Contact forces on a line: energy bounds for AAABC with masses 3 : 3 : 1

Particles on a continuous line, at zero total momentum, have H = Σpᵢ²/2mᵢ − Σgᵢⱼ δ(xᵢ − xⱼ), with ħ = 1, masses m_A = 3, m_B = 3 and m_C = 1, and couplings g_AA = 1, g_AB = 1, g_AC = 2 and g_BC = −1. Like particles are bosons. Bound the bottom E of the spectrum of AAABC, and test its stability.

Bounds given as decimals are rounded outwards (lower ones down, upper ones up), and decimal values of ε down. Percentages come from the printed numbers.

Pairs. If the kinetic energy is shared out as Σaᵢⱼpᵢⱼ², with pᵢⱼ conjugate to xᵢ − xⱼ, each attractive pair contributes at least −g²/4a. With μ the reduced mass, the naive a = 1/(8μ) drops the pairs' overall motion, and Hall and Post's a = (mᵢ + mⱼ)/(2μΣm) does not. Their optimized version also mixes spectators' momenta into each pᵢⱼ (particles are numbered alphabetically). Percentages are gaps to the best upper bound, relative to its size.
The attractive pairs AA, AB and AC get a = (1/12, 1/12, 1/6) and E ≥ 3 × (−3) + 3 × (−3) + 3 × (−6) = −36 (143%), or a = (2/13, 2/13, 8/39) and E ≥ 3 × (−13/8) + 3 × (−13/8) + 3 × (−39/8) = −195/8 (65%). With p₁₂ = (p₁ − p₂)/2, p₁₄ = (p₁ − p₄)/2 + (1/14)(p₂ + p₃) + (15/98)p₅ and p₁₅ = (p₁ − p₅)/2 + (17/118)(p₂ + p₃) + (25/118)p₄, the shares can be a = (0.13348, 0.14348, 0.31727), rounded down, and E ≥ −20.31 (37%).

Orderings. Cut space into the orderings of the particles, and split each contact's g into shares y and y′ for the two orderings that meet there. In one ordering, give the particles numbers u that step up by y from left to right. Completing the squares |∂ᵢΨ + 2mᵢuᵢΨ|², with Σmu shifted to 0, absorbs those shares and leaves the energy ε = −2[Σmu² − (Σmu)²/Σm], so E ≥ min ε. One choice is y = g/2. Another is Barta's, 2mᵢuᵢ = −∂ᵢ ln ψ for ψ = exp(−Σκᵢⱼ|xᵢ − xⱼ|) with κ = μg, and then ε is ψ's local energy. Mirror images are counted together.
Here κ = 3/2 (AA), 3/2 (AB), 3/2 (AC) and −3/4 (BC).
ordering | ε for y = g/2 | 2mu from ψ | its ε
AAABC | −99/13 | −6, −3, 0, 21/4, 15/4 | −153/8
AAACB | −135/13 | −6, −3, 0, 21/4, 15/4 | −189/8
AABAC | −171/13 | −6, −3, 9/4, 3, 15/4 | −135/8
AABCA | −99/13 | −6, −3, 9/4, 3/4, 6 | −117/8
AACAB | −39 | −6, −3, 9/4, 3, 15/4 | −111/8
AACBA | −111/13 | −6, −3, 9/4, 3/4, 6 | −129/8
ABAAC | −171/13 | −6, −3/4, 0, 3, 15/4 | −117/8
ABACA | −423/13 | −6, −3/4, 0, 3/4, 6 | −99/8
ACAAB | −423/13 | −6, −3/4, 0, 3, 15/4 | −81/8
BAAAC | −171/13 | −15/4, −3, 0, 3, 15/4 | −99/8
Halving is limited by AACAB, where u = (0, 1/2, 3/2, 5/2, 3) and E ≥ −2[195/4 − (39/2)²/13] = −39 (164%). Barta's choice is limited by AAACB, and gives E ≥ −189/8 (60%).

Best shares. Maximizing min ε, with y + y′ ≥ g at each contact, is a convex problem, whose solution is rounded here. The last column compares its multipliers with the orderings' probabilities in the best one-term trial state, each rounded so that they add up to 1.
ordering | y | ε | probability
AAABC | 0.5, 0.5, 0.76, 0.67 | −14.96 | 0.093 / 0.088
AAACB | 0.5, 0.5, 1.94, −1.67 | −15.00 | 0.115 / 0.081
AABAC | 0.5, 0.74, 0.24, 1.23 | −15.02 | 0.109 / 0.103
AABCA | 0.5, 0.82, −0.04, 0.77 | −14.89 | 0.060 / 0.064
AACAB | 0.5, 1.15, 0.06, 0.06 | −14.88 | 0.090 / 0.094
AACBA | 0.5, 1.48, −0.96, 0.94 | −14.91 | 0.065 / 0.063
ABAAC | 0.75, 0.26, 0.5, 1.36 | −14.92 | 0.127 / 0.126
ABACA | 0.84, 0.18, 0.52, 0.64 | −15.03 | 0.071 / 0.078
ACAAB | 0.42, 0.85, 0.5, 0.16 | −15.03 | 0.100 / 0.116
BAAAC | 0.25, 0.5, 0.5, 1.58 | −15.03 | 0.170 / 0.187
So E ≥ −15.03, and with six decimals in y, E ≥ −14.97 (1.1%, 0.07 s).

Upper bounds. The state exp(−Σ c × gap between neighbours) is continuous if each rate c depends only on the two groups that the gap separates, and an ordering then has weight Π1/c, as does its mirror image.
Barta's ψ has c = 6 (A|AABC), 15/4 (B|AAAC), 15/4 (C|AAAB), 9 (AA|ABC), 27/4 (AB|AAC), 27/4 (AC|AAB) and 9 (BC|AAA), and the weighted mean of its ε gives E ≤ −14.61. Rates (6.1, 4.1, 3.8, 8.8, 7.2, 7.1, 8.3) give −14.74, and a sum of six such terms gives −14.80 (6.0 s).

Result. The same method bounds the fragments, whose energies are the break-up thresholds. For the whole cluster, −14.97 ≤ E ≤ −14.80. The thresholds obey E(AAAC) ≥ −11.56, E(AAAB) ≥ −7.50, E(AABC) ≥ −6.57 and E(AAC) + E(AB) ≥ −5.88, and the rest are no lower than the last, so AAABC is stable by at least 3.2.